Quantum free energy of a tilted quartic well at T = 1/4

With ħ and Boltzmann's constant 1, H = p²/2 + V on the whole line, and V = 4x⁴ + x. Bound F = −T ln Z, where Z = tr e^(−H/T).

Bounds are rounded outwards (lower ones down, upper ones up), and the gaps between them come from the printed numbers, unless stated otherwise.

Take a Gaussian state centred at −2/15 with variances 1/6 in x and 3/2 in p. By Wick, ⟨x⁴⟩ ≈ 0.10143, so ⟨H⟩ ≈ 0.7500 + 0.4057 − 0.1333 ≈ 1.0224. The variances' product is (n + ½)² = 1/4, and that Bose occupation n gives the entropy S = (n + 1)ln(n + 1) − n ln n = 0. Any state has ⟨H⟩ − TS ≥ F (Gibbs–Bogoliubov), so F ≤ 1.0224.

Oscillator states |n⟩ of frequency 3 about −1/8 have ⟨H⟩ ≈ 0.666667n² + 2.29167n + 1.02181, whose lowest values are 1.022, 3.980, 8.272, 13.897, 20.855. By Peierls's inequality their Boltzmann factors sum to at most Z, so all those with n ≤ 39 together give F ≤ 1.0219.

From below, V = (16/7)x² + x − 16/49 + P with P = 4(x² − 2/7)² ≥ 0. Dropping P lowers every level, and leaves a harmonic well with floor −1367/3136 at −7/32 and ω² = 32/7. The floor plus T ln(2 sinh(ω/2T)), about −0.43591 + 1.06900, gives F ≥ 0.6330.

Golden–Thompson, tr e^(A+B) ≤ tr e^A e^B, puts F above its classical value: Z ≤ √(T/2π) ∫e^(−V/T). The first factor is 0.19947, and interval arithmetic puts the integral at most 1.6926, so F ≥ 0.2714. Keeping ω²(x + 1/6)²/2 with the kinetic energy, for ω = 7/3, Mehler's kernel gives Z ≤ √(ω/(2π sinh(ω/T))) ∫exp((κ(x + 1/6)² − V)/T) with κ = ω²/2 − Tω tanh(ω/2T) ≈ 2.139. The first factor is 0.008104, and with κ unrounded the integral is at most 4.417, so F ≥ 0.8324.

Jensen's inequality for paths about their centroid (Feynman–Hibbs) smears V with variance 1/(12T) = 1/3 into 4x⁴ + 8x² + x + 4/3. The same formula then bounds Z from below, with an integral of at least 0.001686, so F ≤ 1.9994. Binding paths to their centroid with frequency ω = 3 (Feynman–Kleinert) cuts the variance to v = (T/ω²)(u coth u − 1) ≈ 0.13889, where u = ω/2T, and adds T ln(sinh u/u) − ω²v/2 ≈ 0.2538. The potential is then about 4x⁴ + 3.333x² + x + 0.4853. Unrounded, it gives an integral of at least 0.084599, so F ≤ 1.0205.

Another split, picked for its gap in a larger basis, is V = (16/3)x² + x − 16/9 + P with P = 4(x² − 2/3)². Now keep P, and let Π project on the harmonic well's lowest states. The levels of ΠHΠ bound F from above. Replacing P by the smaller PΠ(ΠPΠ)⁻¹ΠP (Bazley–Fox) bounds it from below, and changes only finitely many harmonic levels, so the rest sum exactly. Gaps are relative to the estimated mean energy above V's minimum, Δ ≈ 1.29.
states | F ≥ | F ≤ | gap/Δ | time
2 | 0.990 | 1.032 | 3.3% | <0.01 s
4 | 0.992 | 1.013 | 1.6% | <0.01 s
6 | 0.9946 | 0.9958 | 0.093% | <0.01 s
8 | 0.99493 | 0.99511 | 0.014% | <0.01 s
12 | 0.9949461 | 0.9949524 | 0.00049% | <0.01 s
16 | 0.9949478 | 0.9949481 | 2.3×10⁻⁵% | <0.01 s
With 8 states the first levels lie in [0.9949, 0.9952], [3.7909, 3.7917], [7.44, 7.47], [11.62, 11.69], [16.11, 16.41]. With the first split, 12 states would leave an unrounded gap of 0.0065% of Δ.

These are the bounds on F over a range of temperatures, with each simple method's parameters chosen anew.
T | harmonic: F ≥ | classical: F ≥ | Mehler: F ≥ | 16 states | Gaussian: F ≤ | Peierls: F ≤ | Hibbs: F ≤ | Kleinert: F ≤
1 | 0.511 | 0.587 | 0.854 | [0.934, 0.935] | 0.973 | 0.971 | 0.978 | 0.948
1/2 | 0.626 | 0.479 | 0.882 | [0.993, 0.994] | 1.022 | 1.021 | 1.185 | 1.015
1/4 | 0.633 | 0.271 | 0.832 | [0.994, 0.995] | 1.023 | 1.022 | 2.000 | 1.021
1/8 | 0.633 | 0.079 | 0.779 | [0.994, 0.995] | 1.023 | 1.022 | 5.795 | 1.022
1/16 | 0.633 | −0.064 | 0.731 | [0.994, 0.995] | 1.023 | 1.022 | 21.629 | 1.022